One electron in LiH₂⁴⁺, with neighbouring nuclei 0.5 bohr apart

Nuclei of charges 3, 1 and 1 are fixed in that order on a line, 0.5 bohr apart. In atomic units and in the continuum, an electron has h = −∇²/2 − Σ Zₖ/rₖ. Bound its lowest level E.

Final and intermediate bounds are rounded outwards (lower ones down, upper ones up), with their coefficients and those of P rounded in the safe direction. Gaps come from the printed bounds.

1. The united atom. With kinetic shares 3/5, 1/5, 1/5, h is an average of atoms of charge 5, so E ≥ −5²/2 = −12.5.

2. One function on each nucleus. With K = (κ² − ∇²)/2, each 1/rₖ is K/κ on e^(−κrₖ) and at most K/(2κ) on its K-orthogonal complement (Coulomb Sturmians). In K's inner product their normalized overlap is S = (1 + κd)e^(−κd) at distance d. So h's nth level is at least −κ²/2 if Σ Zₖ + λₙ ≤ 2κ, where λₙ is the nth largest eigenvalue of SₖₗZₗ.
At κ = 4.12, S is at most 0.3901 (d = 0.5) and 0.0832 (d = 1), and λ₁ is at most the largest row sum with the weights 1, 0.56, 0.21:
nucleus 1: 3 + 0.56·0.3901 + 0.21·0.0832 ≤ 3.236
nucleus 2: 1 + (3.21·0.3901)/0.56 ≤ 3.237
nucleus 3: 1 + (0.56·0.3901 + 3·0.0832)/0.21 ≤ 3.229
As 5 + 3.237 ≤ 2·4.12, E ≥ −4.12²/2 ≥ −8.488.

3. Sharing between pairs of nuclei. Take a charge 1 from each end of 1–2 and a charge 1 from each end of 1–3, and share the kinetic energy in proportion to charge. That makes h an average of diatomics h′ with charges 5/2 and 5/2, and of atoms of charge 5 with weight 1/5. Let R be a diatomic's length, and r₁ and r₂ the distances to its ends. Put ξ = (r₁ + r₂)/R, η = (r₂ − r₁)/R, x = η² and ψ = (ξ + c)^σ·e^(−pξ)P(x), with σ = 5R/(2p) − 1. Then h′ψ/ψ + 2p²/R² = (GP/P − f)/(2r₁r₂), where y = 1/(ξ + c),
f = σ[2pc + σ + 1 − 2(p(c² − 1) + cσ)y + (σ − 1)(c² − 1)y²] and GP = (1 − x)(p²P − 2P′ − 4xP″) + 4xP′.
By Barta's inequality, P > 0 and GP ≥ P·max f prove that h′ is at least −2p²/R². P comes from the power series, and a polynomial is nonnegative on [0, 1] if its coefficients' running sums are.
R = 0.5, p = 1.03: σ = 2.5/2.06 − 1 ≈ 0.21359, and c = 0.9 gives f ≤ 0.656 + 0.002y + 0.032y² ≤ 0.666 for 0 < y ≤ 1/1.9. P = 1 + 0.19x + 0.01x² has GP − 0.666P = 0.0149 + 0.034131x + 0.002378x² − 0.010609x³, with running sums 0.0149, 0.049031, 0.051409, 0.0408. So h′ ≥ −2·1.03²/0.5² ≥ −8.488.
R = 1, p = 1.77: σ = 5/3.54 − 1 ≈ 0.41243, and c = 0.9 gives f ≤ 1.897 − 0.028y + 0.047y² ≤ 1.897 for 0 < y ≤ 1/1.9. P = 1 + 0.617x + 0.111x² has GP − 1.897P = 0.0019 − 0.0003497x + 0.4241856x² − 0.3477519x³, with running sums 0.0019, 0.0015503, 0.4257359, 0.077984. So h′ ≥ −2·1.77²/1² ≥ −6.266.
Hence E ≥ −0.2·(25/2) − 0.4·8.488 − 0.4·6.266 ≥ −8.402.

4. A trial state. Put e^(−s) at nucleus 1, with s = 3.2r. Its kinetic energy is (1/2)·3.2², and its potential is 3.2·v(s), with v = 1/s − (1/s + 1)e^(−2s).
Charge 3 at the centre: v = 1.
Charge 1 at distance 0.5: s = 1.6 and v ≥ 0.55876.
Charge 1 at distance 1: s = 3.2 and v ≥ 0.31031.
So E ≤ (1/2)·3.2² − 3.2·(3 + 0.55876 + 0.31031) ≤ −7.261.

Result: −8.402 ≤ E ≤ −7.261. Relative to the trial state's total binding, 7.261, the gaps are 72.2% (united atom), 16.9% (Sturmians) and 15.7% (pairs of nuclei). A Gaussian basis gives −7.504 (uncertified), 0.898 above the lower bound and 0.243 below the upper. The nuclei repel by 4/0.5 + 3 = 11, so the total is at least 2.598, above the −9/2 of separated nuclei.

Second case. Nuclei of charges 3, 1 and 1 are fixed in that order on a line, 1.2 bohr apart.

1. The united atom. As in the last case.

2. One function on each nucleus.
At κ = 4.01, S is at most 0.0473 (d = 1.2) and 0.0008 (d = 2.4), and λ₁ is at most the largest row sum with the weights 1, 0.071, 0.01:
nucleus 1: 3 + 0.071·0.0473 + 0.01·0.0008 ≤ 3.004
nucleus 2: 1 + (3.01·0.0473)/0.071 ≤ 3.006
nucleus 3: 1 + (0.071·0.0473 + 3·0.0008)/0.01 ≤ 1.576
As 5 + 3.006 ≤ 2·4.01, E ≥ −4.01²/2 ≥ −8.041.

3. A ball around each nucleus. For any vector field F, −∇² ≥ div F − F². Take F outward, of size Z(1 − x²) with x = r/a, in disjoint balls of radius a, and zero outside. In a ball that leaves the potential −W, with W ≤ Z²(1 − x²)²/2 + 2Zx/a + Σ Zₖ/(dₖ − ax), summed over the other nuclei at distances dₖ. That sum is convex, so it lies below its chord. The resulting quartic is convex for x ≥ 0.6, and below that x² − x⁴/2 ≥ 0.82x². Outside the balls the attraction is harmonic, so it peaks on a surface, where it's below W. Hence E ≥ −max W.
Nucleus 1, a = 0.84: the chord runs from 1/1.2 + 1/2.4 = 1.25 to 1/0.36 + 1/1.56 ≤ 3.419, so
W ≤ 5.75 + 9.312x − 9x² + 9x⁴/2 ≤ max(5.75 + 0.6·9.312 − 0.36·7.38, 10.562) = 10.562.
Nucleus 2, a = 0.36: the chord runs from 4/1.2 ≤ 3.334 to 4/0.84 ≤ 4.762, so
W ≤ 3.834 + 6.984x − x² + x⁴/2 ≤ max(3.834 + 0.6·6.984 − 0.36·0.82, 10.318) = 10.318.
Nucleus 3, a = 0.36: the chord runs from 1/1.2 + 3/2.4 ≤ 2.084 to 1/0.84 + 3/2.04 ≤ 2.662, so
W ≤ 2.584 + 6.134x − x² + x⁴/2 ≤ max(2.584 + 0.6·6.134 − 0.36·0.82, 8.218) = 8.218.
So E ≥ −10.562.

4. A trial state. Put e^(−s) at nucleus 1, with s = 3r. Its kinetic energy is (1/2)·3², and its potential is 3·v(s), with v = 1/s − (1/s + 1)e^(−2s).
Charge 3 at the centre: v = 1.
Charge 1 at distance 1.2: s = 3.6 and v ≥ 0.27682.
Charge 1 at distance 2.4: s = 7.2 and v ≥ 0.13888.
So E ≤ (1/2)·3² − 3·(3 + 0.27682 + 0.13888) ≤ −5.747.

Result: −8.041 ≤ E ≤ −5.747. Relative to the trial state's total binding, 5.747, the gaps are 118% (united atom), 39.9% (Sturmians) and 83.8% (balls). The nuclei repel by 4/1.2 + 3/2.4 ≥ 4.583, so the total is at least −3.458, above the −9/2 of separated nuclei.

Third case. Nuclei of charges 3, 1 and 1 are fixed in that order on a line, 2 bohr apart.

1. The united atom. As in the last case.

2. A ball around each nucleus.
Nucleus 1, a = 1.4: the chord runs from 1/2 + 1/4 = 0.75 to 1/0.6 + 1/2.6 ≤ 2.052, so
W ≤ 5.25 + 5.588x − 9x² + 9x⁴/2 ≤ max(5.25 + 5.588²/(4·7.38), 6.338) = 6.338.
Nucleus 2, a = 0.6: the chord runs from 4/2 = 2 to 4/1.4 ≤ 2.858, so
W ≤ 2.5 + 4.192x − x² + x⁴/2 ≤ max(2.5 + 0.6·4.192 − 0.36·0.82, 6.192) = 6.192.
Nucleus 3, a = 0.6: the chord runs from 1/2 + 3/4 = 1.25 to 1/1.4 + 3/3.4 ≤ 1.597, so
W ≤ 1.75 + 3.681x − x² + x⁴/2 ≤ max(1.75 + 0.6·3.681 − 0.36·0.82, 4.931) = 4.931.
So E ≥ −6.338.

3. A trial state. Put e^(−s) at nucleus 1, with s = 3r. Its kinetic energy is (1/2)·3², and its potential is 3·v(s), with v = 1/s − (1/s + 1)e^(−2s).
Charge 3 at the centre: v = 1.
Charge 1 at distance 2: s = 6 and v ≥ 0.16665.
Charge 1 at distance 4: s = 12 and v ≥ 0.083333.
So E ≤ (1/2)·3² − 3·(3 + 0.16665 + 0.083333) ≤ −5.249.

Result: −6.338 ≤ E ≤ −5.249. Relative to the trial state's total binding, 5.249, the gaps are 138% (united atom) and 20.7% (balls). The nuclei repel by 4/2 + 3/4 = 2.75, so the total is at least −3.588, above the −9/2 of separated nuclei.